Using the spin of an open shell in a 2-RDM bound: 9 electrons in 6 orbitals of CoCN⁺

CoCN⁺. It lies along z. Bond lengths in Å: C–N 1.17. We keep 9 electrons in 6 localized ROHF/def2-SVP orbitals of the doublet, and freeze the other 30. Filled in the mean field: 1 = d(Co), 2 = dxy(Co), 3 = dyz(Co), 4 = d′(Co). Half filled: 5 = πy(C–N). Empty: 6 = dxz(Co).

H = Σ h_pq E_pq + ½ Σ (pq|rs)(E_pq E_rs − δ_qr E_ps), where E_pq = a_p†a_q + b_p†b_q, and a and b annihilate up and down electrons. Our bounds are for this finite model, defined by these rounded integrals, with h_pq = h_qp, (pq|rs) = (qp|rs) = (rs|pq) and all others zero. All energies are in millihartree.
h11 = −6732, h22 = −6757, h33 = −6248, h44 = −6689, h55 = −2734, h66 = −6768, h14 = 61, h35 = 1025
(11|11) = 917, (11|22) = 853, (11|33) = 769, (11|44) = 830, (11|55) = 245, (11|66) = 885, (22|22) = 927, (22|33) = 774, (22|44) = 867, (22|55) = 242, (22|66) = 858, (33|33) = 762, (33|44) = 784, (33|55) = 271, (33|66) = 777, (44|44) = 905, (44|55) = 244, (44|66) = 837, (55|55) = 539, (55|66) = 247, (66|66) = 931
(12|12) = 35, (13|13) = 30, (14|14) = 39, (15|15) = 3, (16|16) = 19, (23|23) = 31, (24|24) = 25, (25|25) = 3, (26|26) = 35, (34|34) = 21, (35|35) = 63, (36|36) = 31, (45|45) = 2, (46|46) = 40, (56|56) = 3
(11|14) = −12, (11|35) = −159, (22|14) = −28, (22|35) = −161, (33|14) = 7, (33|35) = −147, (44|14) = −10, (44|35) = −163, (55|14) = 2, (55|35) = 64, (66|14) = −10, (66|35) = −160
(12|24) = 9, (12|36) = −15, (12|56) = 4, (13|15) = −9, (13|26) = 15, (13|34) = −8, (13|45) = 2, (14|35) = −1, (15|26) = −4, (15|34) = 2, (15|45) = −1, (16|23) = −1, (16|46) = −1, (23|25) = −9, (23|46) = 17, (24|36) = −9, (24|56) = 3, (25|46) = −5, (26|34) = −9, (26|45) = 3, (34|45) = −6, (36|56) = −9

How cheaply can we narrow the window on the energy E of the lowest doublet, and how much comes from its spin alone? The variational 2-RDM (two-electron reduced density matrix) lower bound, or bootstrap, is a semidefinite program. Its unknowns are the one- and two-body moments (expectation values), and it minimizes ⟨H⟩ under conditions that the true state meets. The moments that it finds, the minimizer, need not be those of any state. They can be taken real, and averaged over spin rotations and the changes of orbitals' signs that leave H unchanged. For an open shell, averaging over rotations makes the program smaller but the bound weaker. We start with the sum rules ⟨N⟩ = 9, ⟨E_pq N⟩ = 9⟨E_pq⟩ and ⟨S²⟩ = ¾, and with ⟨O†O⟩ ≥ 0 for every O that removes two electrons (the P condition), adds two (Q) or moves one (G). Our plan from the start is to take the state with Sz = S in place of the average over rotations. In the first step we compare that with some cheap conditions, and then we set a target for the gap. At each later step we try further conditions, going on to larger ones, up to a limit, if none gains much. We shortlist them by their results, and from that list keep the cheapest that meets the target, or else the cheapest that gains at least two thirds as much as the best.

For orbital 1, say, α1 = a1†a1, β1 = b1†b1, α1′ = 1 − α1, n1 = E11, m1 = 2 − n1, q1 = n1 − 1, S1 is its spin, and z1 and s1 project on zero and single occupation. A configuration lists the number of electrons in each orbital. The upper bound comes from a truncated configuration-interaction (CI) trial state, here CI in the configurations 222111, 122211, 211212, 212202, 221121, 210222, 121221 and 212220, at −31102.360. Its main configurations, with their weights rounded down, are 222111 84.5%, 122211 7.7%, 211212 6.0%, 212202 0.97%, 221121 0.56%, 210222 0.03%. We build several such states with the help of full CI, which is affordable here, and pick one with a small error. Full CI also guides the search, by showing how much is left to gain. Numbers are computed in floating point unless they are called proved. Proved bounds are rounded outwards. Unproved energies and gains can be off by 1 in their last digit, as we round them so that they add up. Working uses the printed numbers, an expectation value given without working uses the unrounded moments, and a 0 may be a small number rounded.

Step 1. P, Q and G give −31107.084, which leaves a gap of 4.724. We show a few of the moments, rounded, in units of 10⁻⁴. We mostly pick ones that differ a lot from the trial state's, or that a test below depends on.
moment | meaning | trial state | minimizer
q4 | excess electrons in d′(Co) | 1486 | 6615
q5 | excess electrons in πy(C–N) | −32 | −195
s4 | d′(Co) singly occupied | 8514 | 3385
m3q5 | holes in dyz(Co) times excess electrons in πy(C–N) | 68 | 518
S2·S5 | spin correlation of dxy(Co) and πy(C–N) | −278 | −3461
E53 | an electron from dyz(Co) to πy(C–N) | −499 | 749
E63E24 | electrons from dyz(Co) to dxz(Co) and from d′(Co) to dxy(Co) | −12 | 1156
Against the trial state, the minimizer changes the terms of H that move no electrons by +33.77. Among the others, it saves most on moving an electron from dyz(Co) to πy(C–N) (−26.09).

To find the numbered tests, we scan thousands of simple inequalities and equations at the minimizer, and pick a few that it breaks, favouring short ones with a large estimated gain.

(1) X = m3 − q5, or 3 less the electrons in dyz(Co) and πy(C–N), takes integer values, so X² ≥ X.
⟨X⟩ = ⟨m3 − q5⟩ = 1938 − (−195) = 2133
⟨X²⟩ = ⟨1 + m3 + 2 z3 − s5 − 2 m3q5⟩ = 10000 + 1938 + 2(32) − 9630 − 2(518) = 1336
⟨½X(X − 1)⟩ = ½(1336) − ½(2133) = −398.5, which is impossible. The trial state gives 1.5.

(2) An odd number of electrons in d(Co) and dyz(Co) leaves a net spin. With Y = m1 + m3 − 2 q5 − 1 and T = S1 − S3, Y + 2Tz is odd, so its square is at least 1, and averaging over rotations gives 3Y² + 4T² ≥ 3.
⟨Y²⟩ = ⟨5 − m1 − m3 + 4 q5 + 2 z1 + 2 z3 − 4 s5 + 2 m1m3 − 4 m1q5 − 4 m3q5⟩ = 50000 − 1247 − 1938 + 4(−195) + 2(4) + 2(32) − 4(9630) + 2(287) − 4(10) − 4(518) = 6049
⟨T²⟩ = ⟨¾ s1 + ¾ s3 − 2 S1·S3⟩ = ¾(1239) + ¾(1873) − 2(58) = 2218
⟨3Y² + 4T² − 3⟩ = 3(6049) + 4(2218) − 30000 = −2981, which is impossible. The trial state gives 757. Mixing in 2981/3738 ≈ 80% of the trial state would repair it, so alone it can close at most that much of the gap.

Erdahl's T1 condition is ⟨O†O + OO†⟩ ≥ 0 for any sum O of products of three annihilators. The three-body terms cancel.
(3) This tests a diagonal element of T1 on dyz(Co) and πy(C–N), with u = a3a5b5, writing (u,v) for ⟨u†v + vu†⟩.
(u,u) = ⟨α3α5β5 + α3′α5′β5′⟩ = ⟨½ + ½ q5 − ½ s5 − ½ m3q5⟩ = 5000 + ½(−195) − ½(9630) − ½(518) = −171.5, which is impossible. The trial state gives 32.

Braces limit O to some orbitals. Three sets in braces give the orbitals for each of O's three factors. Doublet or quartet limits O to that spin. We can ask that a few orbitals have a positive reduced density matrix, with only the electron numbers and spins that the other orbitals can complete. Its higher moments are new unknowns, shared with any other condition on those orbitals.
A condition's cost is its number of Lagrange multipliers: one for an equation or inequality, and r(r + 1)/2 for each spin block with r rows, which makes 2034 for P, Q and G. Its least eigenvalue is that of its matrix at the current minimizer, in the moments' units, with a row for each distinct product of operators. Its gain is the rise in the bound when we add it and solve again. A density matrix has a row for each allowed state. Higher moments are chosen to make the least eigenvalue as large as possible, even where kept conditions share them.
Instead of averaging over rotations, we can take the member |ψ⟩ of the multiplet with Sz = S. Its up and down moments are then separate unknowns, the sum rules say that N↑ − 5, N↓ − 4 and S₊ = Σ a_p†b_p annihilate it, and each block has one change in Sz instead of one spin.
To search for good orbitals for a type of condition, we estimate the gains of many choices, solve with up to three of the most promising, and list the best. Other candidates may just take the orbitals of a numbered test. In all we solve with 15 conditions, and list 11.
condition | cost | least eigenvalue | gain
(2) alone | 1 | – | 0.231
T1 on {3}{5}{5} | 1 | −171 | 1.025
(1) alone | 1 | – | 1.561
doublet T1 on {3,5} | 3 | −173 | 1.044
density matrix of {3,5} | 14 | −80 | 1.561
(1) for every choice of orbitals | 15 | – | 1.571
(3) for every choice of orbitals | 30 | – | 1.025
density matrix of {1,3,5} | 70 | −50 | 1.590
T1 on {1,3,4,5} | 220 | −175 | 1.049
density matrix of {3,4,5,6} | 297 | −28 | 2.539
P, Q and G for Sz = S | 5772 | – | 4.290
Taking Sz = S gains most in this table, but we put a low cap on the others' cost. Adding all of T1 instead would gain 1.111 at a cost of 2695. As planned, we take Sz = S from now on, and the gap falls to 0.434. We set a target of 0.15.

Step 2.
moment | meaning | trial state | minimizer
m2 | holes in dxy(Co) | 704 | 1929
q4 | excess electrons in d′(Co) | 1486 | 2724
m2q4 | holes in dxy(Co) times excess electrons in d′(Co) | 704 | 1909
α2 − β2 | spin density of dxy(Co) | 532 | 1334
α4 − β4 | spin density of d′(Co) | 5575 | 4756

T2 is like T1, but for products of a creator followed by two annihilators. The negative eigenvalues of the whole T1 matrix, over spin orbitals, add up to −210 in those units, with most weight on products of the orbitals 355 (39%), 455 (24%), 245 (11%) and 556 (10%). Those of T2 add up to −2777, led by 6†55 (5%), 6†45 (4%), 6†35 (4%) and 5†56 (4%).

(4) X = q4 + q6 − m2, the electrons in dxy(Co), d′(Co) and dxz(Co) less 4, takes integer values, so X² ≥ X.
⟨X⟩ = ⟨q4 + q6 − m2⟩ = 1681
⟨X²⟩ = ⟨4 + 5 α2′ + 5 β2′ − 3 α4 − 3 β4 − 3 α6 − 3 β6 + 2 α2′β2′ − 2 α2′α4 − 2 β2′α4 − 2 α2′β4 − 2 β2′β4 − 2 α2′α6 − 2 β2′α6 − 2 α2′β6 − 2 β2′β6 + 2 α4β4 + 2 α4α6 + 2 β4α6 + 2 α4β6 + 2 β4β6 + 2 α6β6⟩ = 1608
⟨½X(X − 1)⟩ = ½(1608) − ½(1681) = −36.5, which is impossible. The trial state gives 1.5.

(5) X = β3′ + α4 − α2′ − β5 takes integer values, so X(X − 1) ≥ 0.
⟨½X(X − 1)⟩ = ⟨α2′ + β5 − α2′β3′ − α2′α4 + α2′β5 + β3′α4 − β3′β5 − α4β5⟩ = 298 + 6581 − 96 − 298 + 4 + 599 − 582 − 6579 = −73, which is impossible. The trial state gives 0.

(6) In a doublet, the spins of πy(C–N) and dxz(Co) are correlated equally along every axis, since S5·S6 − 3 S5z S6z has spin 2, which can't couple ½ to ½.
⟨S5·S6 − 3 S5z S6z⟩ = ⟨−½ α5α6 + ½ β5α6 + ½ α5β6 − a5†b6†b5a6 − ½ β5β6⟩ = −½(1873) + ½(6566) + ½(1773) − 2966 − ½(618) = −42, which is impossible.

T2′ extends T2 by letting each of its two squares add its own single annihilators, on any of the same orbitals, to O. Spin-resolved P, Q and G count only the part of O|ψ⟩ whose spin equals its Sz = M ≥ 0. With O′ = [S₊, O] and O″ = [S₊, O′], its squared norm is ⟨O†O⟩ − ⟨O′†O′⟩/(2M + 2) + ⟨O″†O″⟩/(2(2M + 2)(2M + 3)). The quadrupole sum rules say that all two-body operators of spin 2 have zero expectation in a doublet.
We solve with 16 conditions, and list 11.
condition | cost | least eigenvalue | gain
(4) alone | 1 | – | 0.011
(5) alone | 1 | – | 0.092
T1 on {3,5,6} | 92 | −83 | 0.251
density matrix of {3,5,6} | 100 | – | 0.259
T2 on {1,2} | 116 | 132 | 0.000
T2 on {2,6}†{3,5}{3,5} | 116 | −57 | 0.147
quadrupole sum rules | 120 | – | 0.216
T2′ on {6}†{3,5}{3,5} | 134 | −49 | 0.118
spin-resolved Q | 786 | 0 | 0.000
spin-resolved P | 786 | −24 | 0.015
spin-resolved G | 3294 | −109 | 0.251
We keep T1 on {3,5,6}, and the gap falls to 0.183.

Step 3. The unit is now 10⁻⁵.
moment | meaning | trial state | minimizer
m2 | holes in dxy(Co) | 7044 | 10802
α2 − β2 | spin density of dxy(Co) | 5323 | 7871
α4 − β4 | spin density of d′(Co) | 55753 | 53241
S2·S6 | spin correlation of dxy(Co) and dxz(Co) | 0 | 833
E53 | an electron from dyz(Co) to πy(C–N) | −4987 | −4328

The negative eigenvalues of T1 add up to −1400, led by 556 (33%), 455 (26%), 245 (22%) and 255 (9%). Those of T2 add up to −17512, led by 5†24 (5%), 6†45 (5%), 5†56 (4%) and 2†55 (4%).

(7) In a doublet, the spins of d′(Co) and πy(C–N) are correlated equally along every axis, since 3 S4z S5z − S4·S5 has spin 2, which can't couple ½ to ½.
⟨3 S4z S5z − S4·S5⟩ = ⟨½ α4α5 − ½ β4α5 − ½ α4β5 + a4†b5†b4a5 + ½ β4β5⟩ = ½(19436) − ½(20171) − ½(66019) + 27502 + ½(11395) = −177.5, which is impossible.

We solve with 14 conditions, and list 9.
condition | cost | least eigenvalue | gain
density matrix of {2,3,5} | 100 | – | 0.015
T2′ on {2}†{5}{3,5} | 112 | −86 | 0.003
T2 on {2,5} | 116 | −45 | 0.000
quadrupole sum rules | 120 | – | 0.112
T2 on {2,6}†{5}{1,3,4,5} | 462 | −772 | 0.037
T1 on {1,3,4,5} | 620 | −232 | 0.023
spin-resolved P | 786 | −58 | 0.004
spin-resolved Q | 786 | 0 | 0.000
spin-resolved G | 3294 | −926 | 0.103
We keep the quadrupole sum rules, and the gap falls to 0.071.

That meets the target. All three spin-resolved conditions and the quadrupole sum rules, in place of our additions, would leave 0.100. Leaving out each addition in turn would lose 0.147 and 0.112. For comparison, P, Q and G for Sz = S would leave 0.076 with all of T1 at a cost of 8610, or 0.044 with all of T2′ at a cost of 109632.

For the conditions that we kept, the Lagrange multipliers write H as a constant plus terms with nonnegative expectation values (a sum-of-squares certificate, too long to print). Rounding them and the trial state, checking in exact arithmetic and rounding the result outwards proves −31102.431 ≤ E ≤ −31102.360.
Evaluating the certificate in the trial state shows where the remaining gap is, rounded so as to add up: 0.017 in Q and 0.054 in G. The other conditions have under 0.001 each. Full CI gives −31102.404, so 0.044 of the gap is the trial state's own error.